Torsional levels of cyclopropanecarboxamide

Let φ be the O–C–C–H dihedral angle of cyclopropanecarboxamide (SMILES NC(=O)C1CC1). In cm⁻¹, on 2π-periodic functions,

H = −F d²/dφ² + V, F = 0.867, V = 1172 + 520 cos φ − 557 cos 2φ + 73 cos 3φ − 22 cos 4φ.

V was fitted to MP2/def2-TZVP energies along a relaxed scan (rms error 2 cm⁻¹), and F to the inverse reduced moment of inertia; the rounded numbers define H. Let E₀ < E₁ < … be the levels whose states are even in φ. Bound the ground level E₀ and the spacings above it, and find what they prove about the shape of cyclopropanecarboxamide. All claims are about this model, not about experiment.

Bounds, including derived ones, the tabulated min U and any figure marked "at least" or "at most", are rounded outwards (lower ones down, upper ones up). Percentages come from the printed numbers.

Between 0° and 180°, V peaks at 80° (1732.4). The well at 0° has V = 1186.000 and V″ = 1403.00, so its harmonic quantum is √(2·0.867·1403.00) = 49.323 and its harmonic ground level 1210.662. The well at 180° has V = 0.000 and V″ = 3757.00, so its harmonic quantum is √(2·0.867·3757.00) = 80.713 and its harmonic ground level 40.357.

For any S(φ), Barta's inequality with exp S gives E₀ ≥ min U, where U = V − 0.867(S″ + S′²). A cosine series S makes U a polynomial in cos φ, whose minimum is checked by Sturm's theorem.

S = −43.5 cos φ gives U ≈ 351.71 + 482.29 cos φ + 263.29 cos 2φ + 73.00 cos 3φ − 22.00 cos 4φ, with the minima 38.97 at 103° and 37.71 at 180°.

S = −39.98745 cos φ + 1.552454 cos 2φ gives a U with the minima 40.053032 at 170° and 40.053030 at 180°.

cosines in S | best min U found | distance to the upper bound 40.053440, relative to the zero-point energy 40.1 | time
1 | 37.7 | 5.9% | 80 ms
2 | 40.05302 | 0.0010% | 100 ms

Excited levels need another argument. Keep cos mφ for m ≤ M. Within the omitted waves H ≥ 0.867m², and only the first 4 of them couple back, so a finite matrix bounds every level from below. That floor passes E₉ only from m ≈ √(1210/0.867) = 37.4. The upper ends are Ritz values, and the results after this table use M = 60. Rows that would repeat the one above are left out.

M | E₀ | E₉ | time
12 | [−93, 44] | [280, 1601] | 9 ms
18 | [38.6, 40.2] | [499, 1398] | 20 ms
24 | [40.0523, 40.0539] | [729, 1306] | 20 ms
30 | [40.053439, 40.053441] | [971, 1258] | 30 ms
36 | [40.053439, 40.053440] | [1187, 1211] | 30 ms
42 | [40.053439, 40.053440] | [1210.347241, 1210.347242] | 40 ms

In this table Barta's bound with 2 cosines is passed at M = 30. The lowest harmonic level, 40.357, is too high by at least 0.30.

With E₁ in [197.8096, 197.8097], the spacing E₁ − E₀ is 157.75 to 157.76. The same truncation works in the other sector, where the bounds are subtracted before rounding. Among sin mφ, the lowest level is 79.494 to 79.495 above E₀. E₀ is about 1692.3 below the lowest peak, at 80°.

Which levels belong to the well at 0°? A Ritz vector's residual, over the certified distance to the neighbouring levels, bounds the error in any probability (Davis–Kahan), here by 2×10⁻⁶. The weights from 0° to 80°, with its symmetric images, are:

level | energy | weight
E₀ | [40.053439, 40.053440] | ≤ 0.001
E₁ | [197.8096, 197.8097] | ≤ 0.001
E₂ | [350.5708, 350.5709] | ≤ 0.001
E₆ | [908.6227, 908.6228] | ≤ 0.001
E₇ | [1033.9251, 1033.9252] | ≤ 0.001
E₈ | [1153.0371, 1153.0372] | ≤ 0.001
E₉ | [1210.347241, 1210.347242] | ≥ 0.999

The omitted levels, E₃ to E₅, have weights of at most 0.001. So E₉ is the first of these levels to lie mostly in that range, and it is below the well's rim, 1732.4. That conformer of cyclopropanecarboxamide is 1170.2 to 1170.3 cm⁻¹ above the ground level. Against the well at 180°, the minima alone would say 1186.00, and the harmonic levels 1170.31.

Gaps and ratios use the printed bounds unless stated. Intermediate decimals and uncertified values are each rounded from full precision.